Local energies of the spin-(½, 1) XXZ bond-alternating chain with single-ion anisotropy and a field along z

Each cell n ∈ ℤ has spins aₙ and bₙ of lengths ½ and 1 (ħ = 1), and

H = Σₙ [aˣₙbˣₙ + aʸₙbʸₙ + 1.5 aᶻₙbᶻₙ + 0.5 (bˣₙaˣₙ₊₁ + bʸₙaʸₙ₊₁) + 0.75 bᶻₙaᶻₙ₊₁ + (bᶻₙ)² − 0.5 (aᶻₙ + bᶻₙ)].

Bound the ground-state energy per cell, e, by Barta's inequality with Jastrow functions.

Bounds are rounded outwards (lower ones down, upper ones and ⟨H⟩ up). Gaps come from the printed bounds.

Turning every aₙ by π about z leaves no positive off-diagonal element. The ground state is then nonnegative, so for any ψ > 0, e is an average of the local energy Hψ/ψ per cell over configurations, and at least its minimum. For spins of length s and z component m, put ψ = φ Π √binomial(2s, s + m). A step from m to m ± 1 then contributes s ∓ m in place of a square root. A pattern lists the sites in the order a₁, b₁, a₂, … and repeats. In patterns, +, 0 and − are m = 1, 0 and −1.

For φ = 1 the local energy is 1.375 on ↑+, −1 on ↑0, −1.375 on ↑−, −1.875 on ↓+ and −1.1875 on ↑0↑−, and a search of all patterns finds nothing lower than −1.875.

For φ = Πₙ u^((bᶻₙ)²), lowering aᶻₙ and raising bᶻₙ multiplies φ by u^(2bᶻₙ + 1); lowering bᶻₙ and raising aᶻₙ₊₁, by u^(−2bᶻₙ + 1) (with the values before the move).

pattern | local energy | at u = 3/2
↑+ | 1.375 | 1.3750
↑0 | −0.25 − 0.75u | −1.3750
↑− | 0.125 − 1.5u⁻¹ | −0.8750
↓+ | −0.375 − 1.5u⁻¹ | −1.3750
↑0↑− | −0.0625 − 0.75u⁻¹ − 0.375u | −1.1250

Each piece of the local energy depends on at most two consecutive spins, so a configuration is a path through overlapping words, and the lowest is a cycle. The table shows a few, including the lowest from a search of them all, the pattern ↑0, so e ≥ −1.375.

For φ = Πₙ u^(bᶻₙ) v^(2 aᶻₙbᶻₙ) w^((bᶻₙ)²) t^(2 bᶻₙaᶻₙ₊₁), lowering aᶻₙ and raising bᶻₙ multiplies φ by u v^(−2bᶻₙ − 1) w^(2bᶻₙ + 1) t^(−2bᶻₙ₋₁ + 2aᶻₙ₊₁); lowering bᶻₙ and raising aᶻₙ₊₁, by u⁻¹ v^(−2aᶻₙ + 2bᶻₙ₊₁) w^(−2bᶻₙ + 1) t^(2bᶻₙ − 1).

pattern | local energy | at u = 7/6, v = 9/14, w = 7/10, t = 6/7
↑+ | 1.375 | 1.3750
↑0 | −0.25 − 0.5uv⁻¹wt − 0.25uvwt⁻¹ | −0.9476
↑− | 0.125 − uvw⁻¹t³ − 0.5uv³w⁻¹t | −0.7395
↓+ | −0.375 − u⁻¹vw⁻¹t³ − 0.5u⁻¹v³w⁻¹t | −1.0101
↑+↓− | 1.375 − 0.25(u⁻¹v⁻³w⁻¹t + uv⁻³w⁻¹t) | −0.9570
↑0↓+↑− | 1/12 − (1/3)(u⁻¹vw⁻¹t⁻¹ + uvw⁻¹t⁻¹) − (1/12)u⁻¹vwt⁻¹ − (1/6)(uv⁻¹wt + uvw⁻¹t) | −1.0115
↑0↓+↓0 | −0.125 − (1/6)u⁻¹v⁻¹wt − 0.5u⁻¹vw⁻¹t − (1/12)u⁻¹vwt⁻¹ − 0.25uv⁻¹wt⁻¹ | −1.0037
↑0↑0↓+↑− | −0.25(u⁻¹vw⁻¹t⁻¹ + uvw⁻¹t⁻¹) − 0.0625(u⁻¹vwt⁻¹ + uvwt⁻¹) − 0.125(uv⁻¹wt⁻¹ + uv⁻¹wt³ + uvw⁻¹t) | −1.0086

With words of four spins, the search finds no cycle below the pattern ↑0↓+↑−, so e ≥ −1.0115.

For φ = Πₙ u^(2 aᶻₙbᶻₙ) v^(2 aᶻₙaᶻₙ₊₁) w^((bᶻₙ)²) t^(2 bᶻₙaᶻₙ₊₁), lowering aᶻₙ and raising bᶻₙ multiplies φ by u^(−2bᶻₙ − 1) v^(−2aᶻₙ₋₁ − 2aᶻₙ₊₁) w^(2bᶻₙ + 1) t^(−2bᶻₙ₋₁ + 2aᶻₙ₊₁); lowering bᶻₙ and raising aᶻₙ₊₁, by u^(−2aᶻₙ + 2bᶻₙ₊₁) v^(2aᶻₙ + 2aᶻₙ₊₂) w^(−2bᶻₙ + 1) t^(2bᶻₙ − 1).

pattern | local energy | at u = 11/19, v = 9/10, w = 17/25, t = 13/17
↑+ | 1.375 | 1.3750
↑0 | −0.25 − 0.5u⁻¹v⁻²wt − 0.25uv⁻²wt⁻¹ | −0.9633
↑− | 0.125 − uv⁻²w⁻¹t³ − 0.5u³v⁻²w⁻¹t | −0.4797
↓+ | −0.375 − uv⁻²w⁻¹t³ − 0.5u³v⁻²w⁻¹t | −0.97974
↑+↓− | 1.375 − 0.5u⁻³v²w⁻¹t | −0.9721
↑0↓+ | 0.0625 − 0.25u⁻¹v²wt⁻³ − 0.5uv²w⁻¹t⁻¹ − 0.125uv²wt⁻¹ | −0.9724

With words of five spins, the search finds no cycle below the pattern ↓+, so e ≥ −0.9798.

A matrix-product state of bond dimension 32 gives e ≤ −0.8989. Each row below optimizes one factor for every product of z components of its type, but for the conserved total, whose factor affects only ⟨H⟩ and is tuned for that. Distances count places in the order above. The factors printed above were simplified, so a row of the same type can do better. A gap is the distance to −0.8989 as a fraction of that bound's depth below the infinite-temperature energy of 2/3.

products | factors | e ≥ | gap | some lowest patterns | ⟨H⟩ in ψ | time without ⟨H⟩
one site | 2 | −1.375 | 30% | ↑0, ↓+ | −0.216 | 0.01 s
pairs, distance ≤ 1 | 4 | −1.005 | 6.8% | ↓+, ↑+↓−, ↑0↓+↑− | −0.760 | 0.02 s
pairs, distance ≤ 2 | 6 | −0.973 | 4.7% | ↑0, ↓+, ↑+↓− | −0.798 | 0.03 s
pairs, distance ≤ 3 | 8 | −0.958 | 3.8% | ↑+↑0↓−, ↑0↑0↓+↓+↓0, ↑0↑0↑0↓+↓+↑− | −0.826 | 0.07 s
pairs, distance ≤ 4 | 10 | −0.949 | 3.2% | ↑0, ↓+, ↑0↓+↓+ | −0.841 | 0.3 s
degree ≤ 4, distance ≤ 1 | 6 | −0.995 | 6.1% | ↓+, ↑+↓−, ↑0↑− | −0.778 | 0.04 s
degree ≤ 4, distance ≤ 2 | 16 | −0.945 | 2.9% | ↑0, ↓+, ↑0↑0↑− | −0.807 | 0.2 s

So local energies and that state give −0.945 ≤ e ≤ −0.8989. The lower bound comes from the optimized factors of the row “degree ≤ 4, distance ≤ 2”, by a separate certificate that is not printed. For comparison, locally translation-invariant density matrices on seven spins give e ≥ −0.9073 (2 s), a gap of 0.0084, which is 5.5 times narrower than the 0.0461 of local energies. Altogether, with those density matrices, −0.9073 ≤ e ≤ −0.8989.